Two protons and four neutrons in the 0g9/2 shell with a delta force: bounds on the lowest T = 1 level

Two protons and four neutrons occupy one j = 9/2 orbit, a finite basis of 20 states, as in the simplest model of ⁸⁶Mo on a ⁸⁰Zr core. In MeV,
H = −2 n₀ − 2.06 n₁ − 0.48 n₂ − 0.9 n₃ − 0.25 n₄ − 0.73 n₅ − 0.15 n₆ − 0.8 n₇ − 0.08 n₈ − 1.45 n₉,
where n_J counts the pairs of angular momentum J = 0, …, 9 (isospin 1 for even J, 0 for odd). The pair energies are those of an attractive contact force whose spin-triplet strength is 2 times its singlet strength, scaled and rounded. Bound E, the lowest of the 432 levels with isospin T = 1 and any total spin I.

Bounds are rounded outwards (lower ones down, upper ones up), and the certificate's collected terms down. Gaps and percentages come from the printed numbers.

⟨H⟩ depends only on the mean n_J ≥ 0, so minimizing it under any conditions that every state obeys bounds E from below. There are 6·5/2 = 15 pairs, so E ≥ 15·(−2.06) = −30.9. Written as a sum over pairs, T² fixes Y = n₀ + n₂ + n₄ + n₆ + n₈ at T(T + 1)/2 + 3·6·4/8 = 10. These sum rules give −30.30, at n₀ = 10 and n₁ = 5.

The square of the rank-k multipole operator (k = 1, …, 9) can't be negative. Recoupled into pairs, it is G_k = 6 + 2 Σ R_k(J) n_J ≥ 0, with R_k(J) = −10(−1)^J{9/2 9/2 J; 9/2 9/2 k} (a 6j symbol). The isovector one (k ≥ 1) is G′_k = 18 + 2 (Σ_(J even) − 3 Σ_(J odd)) R_k(J) n_J ≥ 0. The SO(5) quasi-spin Casimir gives n₀ = [(6 − v)(20 − v)/4 + t(t + 1) − 2]/10 at seniority v and reduced isospin t. State counting allows (v, t) = (0, 0), (2, 1), (4, 2), (4, 1), (4, 0) and (6, 1), with n₀ = 14/5, 9/5, 6/5, 4/5, 3/5 and 0, so n₀ ≤ 14/5.

Of these 19 inequalities the minimum violates eight. Each step imposes the violated one that raises the bound most. Only the closest runners-up are named, and bounds come from the unrounded minima.
1. Imposing n₀ ≤ 14/5 gives E ≥ −19.36, at n₀ = 14/5, n₁ = 5 and n₂ = 36/5. In its place, G₅ (which was −18) would give −19.72, G₃ (which was −22) would give −20.36 and G₁ (which was −24) would give −23.41.
2. G₁ = 6 − (198 n₀ + 190 n₁ + 174 n₂ + 150 n₃ + 118 n₄ + 78 n₅ + 30 n₆ − 26 n₇ − 90 n₈ − 162 n₉)/99 is −21.9 there. Imposing G₁ ≥ 0 gives E ≥ −16.03, at n₀ = 14/5, n₁ = 234/55, n₈ = 36/5 and n₉ = 41/55. In its place, G′₉ (which was −20) would give −16.88 and G₃ (which was −12) would give −17.31.
3. G₃ = 6 − (6006 n₀ + 4550 n₁ + 2093 n₂ − 555 n₃ − 2429 n₄ − 2709 n₅ − 1120 n₆ + 1568 n₇ + 2940 n₈ − 1764 n₉)/3003 is −12.7 there. Imposing G₃ ≥ 0 gives E ≥ −15.51, at n₀ = 14/5, n₂ ≈ 4.89, n₆ ≈ 1.73, n₈ ≈ 0.586 and n₉ = 5. In its place, G₅ (which was −6.3) would give −15.81.
4. G′₁ = 18 − (198 n₀ − 570 n₁ + 174 n₂ − 450 n₃ + 118 n₄ − 234 n₅ + 30 n₆ + 78 n₇ − 90 n₈ + 486 n₉)/99 is −20.7 there. Imposing G′₁ ≥ 0 gives E ≥ −15.29, at n₀ = 14/5, n₁ ≈ 1.457, n₂ ≈ 1.603, n₆ ≈ 4.678, n₈ ≈ 0.9191 and n₉ ≈ 3.543. In its place, G₉ (which was −5.0) would give −15.32.
5. G₅ = 6 − (858 n₀ + 338 n₁ − 247 n₂ − 387 n₃ − 17 n₄ + 339 n₅ + 104 n₆ − 376 n₇ + 204 n₈ − 36 n₉)/429 is −1.10 there. Imposing G₅ ≥ 0 gives E ≥ −14.78, at n₀ ≈ 2.43, n₁ ≈ 1.46, n₂ ≈ 2.20, n₆ ≈ 4.27, n₈ ≈ 1.11 and n₉ ≈ 3.54. In its place, G₇ (which was −0.38) would give −15.16.
Now all 19 hold, and n₀ ≤ 14/5 is no longer tight. For a certificate, subtract the conditions with rounded multipliers, collect terms, and give all 15 pairs the lowest coefficient:
H ≥ H − 0.2515 G₁ − 0.1841 G₃ − 0.1008 G′₁ − 0.4638 G₅ − 1.514 (Y − 10)
≥ 7.9292 − 1.5136 n₀ − 1.5134 n₁ − 1.5136 n₂ − 1.4296 n₃ − 1.5114 n₄ − 0.5697 n₅ − 1.5135 n₆ − 1.0971 n₇ − 1.5135 n₈ − 1.5138 n₉
≥ 7.9292 − 15·1.5138 ≥ −14.78.
Leaving out one group at a time, the linear program falls to −16.10 without the odd-rank G_k and to −15.13 without the G′_k, and can spare seniority or the even-rank G_k.

Trial states in this sector bound E from above. The one of seniority 0, with n_J ≈ 2.80, 0.27, 0.82, 0.64, 1.47, 1.00, 2.13, 1.36, 2.78, 1.73, gives E ≤ −12.36. The best T = 1 vector in 606 determinants (20 ms), with n_J ≈ 2.46, 0.70, 1.42, 0.48, 1.70, 0.57, 1.87, 0.82, 2.55, 2.44, gives E ≤ −12.98. The best vector's excess of 1.80 MeV over −14.78 comes from the certificate's terms (multiplier times value in the unrounded state), led by 0.9441·0.566 for n₅ (30%), 0.1008·5.25 for G′₁ (29%), 0.4167·0.818 for n₇ (19%), 0.4638·0.652 for G₅ (17%) and 0.0842·0.481 for n₃ (2%).

For O of the form a†a†a† (T1) or a†a†a (T2), the three-body terms of O†O + OO† ≥ 0 cancel, which leaves 49 matrix conditions on the n_J, of size ≤ 10. Step 5 violates 16, above all T2 at rank 5/2 and isospin 1/2. That one implies −24 n₀ − 75 n₁ + 71 n₂ − n₃ + 24 n₄ + 81 n₅ − 8 n₆ + 94 n₇ − n₈ − 23 n₉ ≥ 0, where step 5 has −128, and this cut alone gives −14.45. With all 49, a minimum (uncertified) has n_J ≈ 2.26, 1.00, 1.69, 0.31, 1.77, 0.35, 1.88, 0.55, 2.41, 2.80.
conditions | E ≥ | gap | time
sum rules | −30.30 | 326% | <1 ms
linear program | −14.78 | 34% | 2 ms
+ T1 | −14.78 | 34% | 20 ms
+ T2 | −13.34 | 6.8% | 70 ms
Gaps to the upper bound are shares of the 5.31 MeV of binding below −7.67, the mean energy of all T = 1 states. So −13.34 ≤ E ≤ −12.98 MeV, with the lower bound from the T2 row, whose own certificate isn't printed.

At fixed I, Σ J(J + 1) n_J is fixed too, and each spin gets its own two lower bounds and upper bound. Here are eight of them.
I | levels | linear program | + T1, T2 | E ≤
0 | 9 | −14.775 | −13.220 | −12.985
1 | 10 | −12.548 | −11.867 | −9.952
2 | 27 | −13.886 | −13.098 | −11.901
3 | 26 | −13.032 | −12.420 | −10.121
4 | 39 | −13.802 | −12.978 | −11.303
5 | 35 | −12.924 | −12.302 | −10.396
6 | 44 | −13.669 | −12.781 | −11.108
7 | 37 | −12.767 | −12.119 | −10.487
The lowest T = 1 level lies at or below −12.985. Run on all 21 possible spins, listed or not, the linear program leaves I = 0, 2, 3, 4, 6 or 8 for it, the least bound among the rest being −12.924 at I = 5. Adding T1 and T2 leaves I = 0 or 2, the least bound among the rest being −12.978 at I = 4. The least of all the spins' bounds, at I = 0, sharpens the result to E ≥ −13.220 MeV.